Free energy of the spin-½ Heisenberg model on the martini lattice with two types of bond at T = 4

The infinite martini lattice has sites A, B, C and D in each cell (x,y). With a bare letter meaning cell 0, the bonds of type 1 are the translates of A–B, A–C and B–C; those of type 2 are the translates of A–D(0,−1), B–D(−1,0) and C–D. Each site has Pauli matrices σ = (X, Y, Z), and H is the sum of σᵢ·σⱼ over bonds of type 1 and −(1/2) σᵢ·σⱼ over bonds of type 2. Bound f = −T ln tr e^(−H/T) per site.

Bounds are rounded outwards (lower ones down, upper ones up). Gaps and their scale Δ come from the printed numbers, and Δ is rounded up.

Cover the lattice with copies of a tile of N sites. The product of their Gibbs states gives Nf ≤ −T ln tr e^(−H_tile/T) + ⟨cut bonds⟩ (Gibbs–Bogoliubov). For a lower bound, put bonds related by H's symmetries in one class, and divide each coupling in the tile by the share of its class that the tiles keep. H is then the mean of that tiling's symmetric images, and as f is concave in H, Nf is at least the scaled tile's free energy.

The tile 1 = A, 2 = B, 3 = C, 4 = D has these levels.
total spin 0: −7/2, −3/2
total spin 1: −7/2, (1 − 4√3)/2, (1 + 4√3)/2
total spin 2: 5/2
The trace is 4e^(7/8) + 3e^(0.741) + e^(3/8) + 5e^(−5/8) + 3e^(−0.991) ≈ 21.135, and the cut bonds average zero, so f ≤ −3.0509. Scaling 3–4 by 3 makes the trace 4e^(9/8) + 3e^(0.84974) + 6e^(−3/8) + 3e^(−1.5997) ≈ 24.068, so f ≥ −3.1809.

These are the bounds from the tiles found to keep the most squared coupling, with times that leave out that search.
N | bonds kept | f ≥ | f ≤ | time
4 | 4 of 6 | −3.1809 | −3.0509 | 0.02 s
8 | 9 of 12 | −3.1399 | −3.0608 | 0.05 s
12 | 15 of 18 | −3.1165 | −3.0708 | 3 s

Now order the sites by y, then x, then letter. Give each a shield, a few earlier sites, and let h be its bonds to earlier sites. By strong subadditivity, f is at least the mean over sites of ⟨h⟩ − T[S(site and shield) − S(shield)]. Each term alone is at least −T ln λmax(R), where R is e^(−h/T) traced over the site.
A has the earlier neighbour D(0,−1), and R = 2.043. Its shield then grows by D(−1,0), D(1,−1), D(2,−1), D(3,−1), D(−2,0).
B has the earlier neighbours A, D(−1,0), and R has eigenvalues 2.205 (×3), 2.476. Its shield then grows by D(1,−1), D(2,−1), D(3,−1), D(−2,0).
C has the earlier neighbours B, A, and R has eigenvalues 2.000, 2.621 (×3). Its shield then grows by D(1,−1), D(−1,0), D(2,−1), D(3,−1).
D has the earlier neighbour C, and R = 2.043. Its shield then grows by D(1,−1), D(−1,0), D(2,−1), D(3,−1), D(−2,0).
So −ln(2.043 × 2.476 × 2.621 × 2.043) gives f ≥ −3.30. The Markov entropy decomposition instead minimizes that mean over density matrices that agree wherever their images under H's symmetries overlap, with shields grown to k sites. Its gap to the best tiling's f ≤ −3.0708 is given relative to Δ = 0.322, the most that the best lower bound lets f lie below −T ln 2.
k | unknown averages | f ≥ | gap/Δ | time
1 | 3 | −3.1066 | 11% | 0.2 s
2 | 5 | −3.0948 | 7.5% | 0.1 s
3 | 18 | −3.0947 | 7.4% | 0.2 s
4 | 73 | −3.0938 | 7.1% | 0.5 s
5 | 318 | −3.0938 | 7.1% | 2 s
6 | 1200 | −3.0938 | 7.1% | 14 s

These are some uncertified averages in the density matrices that attain those bounds, with a dash where none of them holds the sites.
average | k = 1 | k = 2 | k = 6
⟨XX⟩ on A, B | −0.213 | −0.211 | −0.211
⟨XX⟩ on A, D(0,−1) | 0.124 | 0.108 | 0.107
⟨ZZ⟩ on A, D(−1,0) | −0.416 | −0.023 | −0.022
⟨ZZ⟩ on D(0,−1), D(−1,0) | – | −0.006 | −0.002
⟨ZZ⟩ on C, D(1,−1) | – | −0.034 | −0.0002

For comparison, the high-temperature series −T ln 2 − (45/32)T⁻¹ + (3/32)T⁻² + (543/256)T⁻³ is no bound. It is set beside the bounds on f here.
T | k = 4 ≥ | tiles ≤ | series
16 | −11.178 | −11.171 | −11.177
8 | −5.717 | −5.704 | −5.715
4 | −3.094 | −3.070 | −3.085
2 | −1.924 | −1.878 | −1.801
1 | −1.442 | −1.364 | 0.115